Casimir bounds for Fe₁₁ as a triangulated polyhedron with 11 vertices

All 11 sites are Fe³⁺ (s = 5/2). H = Σ J Sᵢ·Sⱼ over 27 bonds (model values, cm⁻¹):
J = 50 on 1–4, 1–6, 1–7, 2–4, 2–6, 3–4, 3–5, 3–6, 5–8, 5–10, 5–11, 7–8, 7–9, 7–11
J = 10 on 1–2, 2–3, 4–5, 4–7, 4–11, 5–6, 6–7, 6–8, 8–9, 8–10, 9–10, 9–11, 10–11
Bound E₀, the lowest of its 3.6×10⁸ energies, by splitting H into solvable pieces.

Bounds, including those in the coupled state's steps, are rounded outwards (lower ones down, upper ones up). Gaps, the slack and its shares come from the printed numbers.

If H is a sum of pieces, E₀ is at least the sum of their lowest eigenvalues. S(A) sums the spins on the sites A, so S(A)² = Σ s(s+1) + 2Σ Sᵢ·Sⱼ. Two such spins of sizes a and b, coupled to c (written a ⊗ b → c), have S(A)·S(B) = [c(c+1) − a(a+1) − b(b+1)]/2. Images are under the 4 symmetries generated by (1 3)(5 7)(9 10) and (4 6)(8 11).

Minimizing each bond, E₀ ≥ −13×10×(5/2)×(5/2 + 1) − 14×50×(5/2)×(5/2 + 1) = −7262.5. That would need S₄·S(1,2,3,5,7,11) = −6×8.75 = −52.5, below its minimum −40.

A star is a site with some of its neighbours. A linear program shares the couplings among stars:
  10 S₄·S(1,2,3,5,7,11) ≥ −10×(5/2)×(15 + 1) = −400; likewise S₆·S(1,2,3,5,7,8)
  5 S₁·S(2,4,6,7) ≥ −5×(5/2)×(10 + 1) = −137.5; likewise S₃·S(2,4,5,6)
  5 S₂·S(1,3,4,6) ≥ −5×(5/2)×(10 + 1) = −137.5
  45 S₅·S(3,8,10,11) ≥ −45×(5/2)×(10 + 1) = −1237.5; likewise S₇·S(1,8,9,11)
  5 S₈·S(5,7,9,10) ≥ −5×(5/2)×(10 + 1) = −137.5; likewise S₁₁·S(5,7,9,10)
  5 S₉·S(7,8,10,11) ≥ −5×(5/2)×(10 + 1) = −137.5; likewise S₁₀·S(5,8,9,11)
  35 S₄·S(1,2,3) ≥ −35×(5/2)×(15/2 + 1) = −743.75; likewise S₆·S(1,2,3)
Pairs in several pieces get their full J: 2×5 = 10 on 1–2, 8–9, 9–10; 35 + 10 + 5 = 50 on 1–4, 2–4; 45 + 5 = 50 on 1–7, 5–8, 5–10 (and pairs equivalent by symmetry). So E₀ ≥ −2×400 − 2×137.5 − 137.5 − 2×1237.5 − 2×137.5 − 2×137.5 − 2×743.75 = −5725. No weights do better: ⟨Sᵢ·Sⱼ⟩ = −6.875 on 1–2, 2–4, 5–8, 8–9; −7.1875 on 1–4; −6.25 on 1–7, 4–5, 4–11, 9–10; −7.5 on 5–10 (and images) obeys all such inequalities at this energy. But it makes S(5,8,10)² = 26.25 + 2×(−2×6.875 − 7.5) = −16.25, below its minimum 0.75.

Adding triangles:
  (10/3) S₄·S(1,2,3,11) ≥ −(10/3)×(5/2)×(10 + 1) = −275/3; likewise S₆·S(1,2,3,8)
  25 S₅·S(3,8,10,11) ≥ −25×(5/2)×(10 + 1) = −1375/2; likewise S₇·S(1,8,9,11)
  35 S₄·S(1,2,3) ≥ −35×(5/2)×(15/2 + 1) = −2975/4; likewise S₆·S(1,2,3)
  (35/3) S₅·S(3,8,11) ≥ −(35/3)×(5/2)×(15/2 + 1) = −2975/12; likewise S₇·S(1,8,11)
  (5/2) S(1,2,4)² ≥ (5/2)×(1/2)×(3/2) = 15/8; likewise S(1,2,6)², S(2,3,4)² and S(2,3,6)²
  (10/3) S(1,4,7)² ≥ (10/3)×(1/2)×(3/2) = 5/2; likewise S(1,6,7)², S(3,4,5)² and S(3,5,6)²
  (5/3) S₂·S(4,6) ≥ −(5/3)×(5/2)×(5 + 1) = −25
  (5/3) S(4,5,11)² ≥ (5/3)×(1/2)×(3/2) = 5/4; likewise S(4,7,11)², S(5,6,8)² and S(6,7,8)²
  5 S(5,8,10)² ≥ 5×(1/2)×(3/2) = 15/4; likewise S(5,10,11)², S(7,8,9)² and S(7,9,11)²
  5 S₉·S(7,10) ≥ −5×(5/2)×(5 + 1) = −75; likewise S₁₀·S(5,9)
Pairs in several pieces get their full J: 2×5 = 10 on 1–2, 9–10; 35 + 20/3 + 5 + 10/3 = 50 on 1–4; 25 + 35/3 + 2×20/3 = 50 on 1–7; 35 + 2×5 + 10/3 + 5/3 = 50 on 2–4; 20/3 + 10/3 = 10 on 4–5; 3×10/3 = 10 on 4–11; 25 + 35/3 + 10 + 10/3 = 50 on 5–8; 25 + 2×10 + 5 = 50 on 5–10 (and pairs equivalent by symmetry). Subtract the squares' s(s+1) terms, 150×(35/4) = 2625/2. So E₀ ≥ −2×275/3 − 2×1375/2 − 2×2975/4 − 2×2975/12 + 4×15/8 + 4×5/2 − 25 + 4×5/4 + 4×15/4 − 2×75 − 2625/2 = −14975/3. Bicliques such as S(4,6)·S(1,2,3,5,7) gain nothing.

S(A)², S(B)² and S(A)·S(B) commute, so mixed pieces are solvable too, bonded or not:
  35 S₁·S(4,6,7) + 5 S(4,6,7)² is least at 5/2 ⊗ 15/2 → 5: 35×(−21.25) + 5×63.75 = −425 [2 images]
  15 S₄·S(1,2,3) + 2.5 S(1,2,3)² is least at 5/2 ⊗ 15/2 → 5: 15×(−21.25) + 2.5×63.75 = −159.375 [2 images]
  50 S₅·S(8,10,11) + 8.35 S(8,10,11)² is least at 5/2 ⊗ 13/2 → 4: 50×(−18.75) + 8.35×48.75 = −530.4375 [2 images]
  35 S₂·S(4,6) − 10 S(4,6)² is least at 5/2 ⊗ 5 → 5/2: 35×(−15) − 10×30 = −825
  −6.7 S₈·S(9,10) + 2.5 S(9,10)² is least at 5/2 ⊗ 3 → 11/2: −6.7×7.5 + 2.5×12 = −20.25 [2 images]
  −10 S₁·S₃ ≥ −10×(5/2)×(5/2) = −62.5
  15 S₁·S₇ ≥ −15×(5/2)×(5/2 + 1) = −131.25; likewise S₃·S₅
  10 S₄·S₁₁ ≥ −10×(5/2)×(5/2 + 1) = −87.5; likewise S₆·S₈
  −33.4 S₈·S₁₁ ≥ −33.4×(5/2)×(5/2) = −208.75
Pairs in several pieces get their full J: 2×5 = 10 on 1–2, 9–10; 2×5 − 10 = 0 on 1–3; 35 + 15 = 50 on 1–4, 1–7, 2–4; 2×10 − 20 = 0 on 4–6; 16.7 − 6.7 = 10 on 8–9; 2×16.7 − 33.4 = 0 on 8–11 (and pairs equivalent by symmetry). Subtract the squares' s(s+1) terms, 85.1×8.75 = 744.625. So E₀ ≥ −2×425 − 2×159.375 − 2×530.4375 − 825 − 2×20.25 − 62.5 − 2×131.25 − 2×87.5 − 208.75 − 744.625 = −4548.5.

Any state's mean energy bounds E₀ from above. A collinear state with 4, 5, 6, 7 down frustrates 1–2, 2–3, 4–5, 4–7, 5–6, 6–7, 8–9, 8–10, 9–10, 9–11, 10–11 and gives −14×312.5 − 2×62.5 + 11×62.5 = −3812.5. In a coupled state Sᵢ acts as gᵢS(A) (projection theorem), with g = 1 at first. Joining A to B adds the energy K times the product S(A)·S(B), where K = Σ J gᵢgⱼ over the bonds between them:
  Align S(1,2,3) to 15/2: g = 1/3, inner bonds 2×10×6.25 = 125.
  Align S(4,6) to 5: g = 1/2.
  Align S(8,10,11) to 15/2: g = 1/3, inner bonds 2×10×6.25 = 125.
  S(1,2,3) with S(4,6), 15/2 ⊗ 5 → 5/2: product (8.75 − 63.75 − 30)/2 = −42.5, K = 6×50×(1/3)×(1/2) = 50, energy −2125; g scales by (63.75 − 42.5)/8.75 = 17/7 and −10/7.
  S(1,2,3,4,6) with S(8,10,11), 5/2 ⊗ 15/2 → 10: product (110 − 8.75 − 63.75)/2 = 18.75, K = 2×10×(−5/7)×(1/3) = −100/21, energy −625/7; g scales by (8.75 + 18.75)/110 = 1/4 and 3/4.
  S(1,2,3,4,6,8,10,11) with S₅, 10 ⊗ 5/2 → 15/2: product (63.75 − 110 − 8.75)/2 = −27.5, K = 50×(17/84) + 2×10×(−5/28) + 3×50×(1/4) = 925/21, energy −50875/42; g scales by (110 − 27.5)/63.75 = 22/17 and −5/17.
  S(1…6,8,10,11) with S₉, 15/2 ⊗ 5/2 → 10: product (110 − 63.75 − 8.75)/2 = 18.75, K = 3×10×(11/34) = 165/17, energy 12375/68; g scales by (63.75 + 18.75)/110 = 3/4 and 1/4.
  S(1…6,8,9,10,11) with S₇, 10 ⊗ 5/2 → 15/2: product (63.75 − 110 − 8.75)/2 = −27.5, K = 50×(11/56) + 2×10×(−165/952) + 2×50×(33/136) + 50×(1/4) = 20525/476, energy < −1185.793.
So E₀ ≤ 2×125 − 2125 − 625/7 − 50875/42 + 12375/68 − 1185.793 < −4179.4, with S = 15/2.

method | certified E₀ | relative gap to −4283.1
27 bonds | ≥ −7262.5 | 70%
+ 335 stars | ≥ −5725.0 | 34%
+ 18 triangles | ≥ −4991.7 | 17%
+ 69 bicliques | ≥ −4991.7 | 17%
15 pieces as above | ≥ −4548.5 | 6.2%
best mixed pieces found on pairs, ≤ 6 connected sites, stars or bicliques (0.5 s) | ≥ −4397.9 | 2.7%
SDP, ⟨O†O⟩ ≥ 0 for O linear in the spins (24 moments, <0.1 s) | ≥ −5346.8 | 25%
SDP, O quadratic (520 moments, 0.5 s) | ≥ −4294.3 | 0.26%
collinear | ≤ −3812.5 | 11%
coupled | ≤ −4179.4 | 2.4%
matrix-product state (80 multiplets kept, S = 13/2, 4 s) | ≤ −4283.1 | 0

Uncertified ⟨Sᵢ·Sⱼ⟩, averaged over images, in the matrix-product state (coupled state in brackets): 6.10 (6.25) on 1–2, −6.85 (−7.08) on 1–4, −6.33 (−5.48) on 1–7, −7.20 (−7.08) on 2–4, 5.24 (4.84) on 4–5, −5.69 (−4.46) on 4–11, −6.72 (−6.77) on 5–8, −6.30 (−6.88) on 5–10, 4.72 (6.16) on 8–9, 0.63 (6.07) on 9–10. The last split's slack, −4283.1 + 4548.5 = 265.4, divides among its pieces by how far their means in that state (from unrounded correlations) exceed their minima:
piece | mean | minimum | share with images
15 S₁·S₇ | −95 | −131.25 | 27%
10 S₄·S₁₁ | −57 | −87.5 | 23%
50 S₅·S(8,10,11) + 8.35 S(8,10,11)² | −505.5 | −530.4375 | 19%
35 S₁·S(4,6,7) + 5 S(4,6,7)² | −402.4 | −425 | 17%
35 S₂·S(4,6) − 10 S(4,6)² | −804 | −825 | 8%
−6.7 S₈·S(9,10) + 2.5 S(9,10)² | −16.4 | −20.25 | 3%
15 S₄·S(1,2,3) + 2.5 S(1,2,3)² | −156.7 | −159.375 | 2%
−10 S₁·S₃ | −60.5 | −62.5 | 1%
−33.4 S₈·S₁₁ | −208.5 | −208.75 | <0.5%